Glauber dynamics of the Widom–Rowlinson mixture on the Lieb lattice

Every site of the Lieb lattice (each corner site has 4 neighbours; each edge site has 2 neighbours) has a particle A or B, or none (0). A configuration's weight has a factor 0 per bond that joins A to B and 1/2 per particle on edge sites. At rate 1 each site is redrawn given the rest. Bound the generator's least nonzero decay rate Δ, for all large periodic systems whose sides are multiples of 6 cells.

All bounds and ranges are rounded outwards (lower limits down, upper ones up). The percentage width comes from the printed bounds.

Dobrushin's bound. A one-site difference between two coupled copies heals at rate 1. It spreads to a neighbour no faster than its influence, the total variation by which it changes that neighbour's law. So Δ ≥ 1 − Σ influence. Throughout, outside neighbours are treated as independent, even if shared or adjacent, which only adds cases. A site's law, as one neighbour (the partner) changes, with one row for each value of its odds, up to symmetry:
other neighbours | odds A:0:B without the partner | odds if the partner is A, 0, B | influence
corner site:
AAB | 0:1:0 | 0:1:0, 0:1:0, 0:1:0 | 0
000 | 1:1:1 | 1:1:0, 1:1:1, 0:1:1 | 1/2
AAA | 1:1:0 | 1:1:0, 1:1:0, 0:1:0 | 1/2
edge site:
0 | 1:2:1 | 1:2:0, 1:2:1, 0:2:1 | 1/3
A | 1:2:0 | 1:2:0, 1:2:0, 0:1:0 | 1/3
Here weighting corner and edge sites 7:6 multiplies each term by the neighbour's weight over the site's, and 1 − max((24/7)·1/3, (7/3)·1/2) is −1/6, so it fails.

Pairs. Minus the generator is a sum H of projectors hₓ = 1 − (conditional average over site x), which commute unless adjacent, so H² ≥ H + Σ{h,h′} over bonds. Also {h,h′} ≥ −c(th + h′/t) for any t > 0, with c the two sites' maximal correlation given the rest. The largest distinct values:
their odds without each other | joint weights | c²
1:1:0, 1:2:1 | [[1,2,0], [1,2,1], [0,0,0]] | 1/8
1:1:0, 0:2:1 | [[0,2,0], [0,2,1], [0,0,0]] | 2²/(2·3·4·1) = 1/6
1:1:1, 1:2:0 | [[1,2,0], [1,2,0], [0,2,0]] | 1/9
So c ≤ 0.4083. Then weighting corner and edge sites 7:5 multiplies each term by the neighbour's weight over the site's, and 1 − max((20/7)·0.4083, (14/5)·0.4083) is about −0.17, so it fails.

Clusters. A semidefinite program shares the products in H² among the bonds and the connected sets of k sites, so that each set's Σb{h,h′} + Σah is ≥ 0 for every boundary. Then Δ ≥ 1 − Σa, summed over the sets that contain a site.
k | shapes | boundary cases | Δ ≥ (each a constant) | Δ ≥ (each a depends on the neighbours) | unknowns in the latter | seconds
2 | 1 | 12 | fails (≈ −0.15) | fails (≈ −0.15) | 14 | 0.03
3 | 2 | 46 | 0.0442 | 0.101 | 48 | 0.2
4 | 2 | 90 | 0.119 | 0.168 | 80 | 0.9
Without the positive products of non-neighbours, k = 4 gives 0.00453.

Upper bound. Δ ≤ ⟨H²⟩/⟨H⟩ for any test function. Take Σεₓuₓ, with u = 1, 0, −1 on A, 0, B and ε of one sign, of size 3:2 on corner and edge sites. With dₓ = hₓuₓ, the ratio is 1 + 2Σ_bonds Re(ε*ε′)⟨dd′⟩/Σ_sites |ε|²⟨d²⟩. Each average lies between its extremes over all boundary conditions of a surrounding patch:
patch | ⟨d²⟩ corner | ⟨d²⟩ edge | ⟨dd′⟩ | Δ ≤
6 sites (0.02 s) | 0.232 to 0.342 | 0.248 to 0.393 | −0.108 to −0.051 | 0.607
10 sites (0.04 s) | 0.232 to 0.296 | 0.268 to 0.311 | −0.0799 to −0.0563 | 0.476
12 sites (0.3 s) | 0.241 to 0.294 | 0.278 to 0.311 | −0.0732 to −0.0563 | 0.474
Per cell, the last is 1 + (−48·0.0563)/(9·0.294 + 8·0.311). So 0.168 ≤ Δ ≤ 0.474, a width of 65% of the upper bound.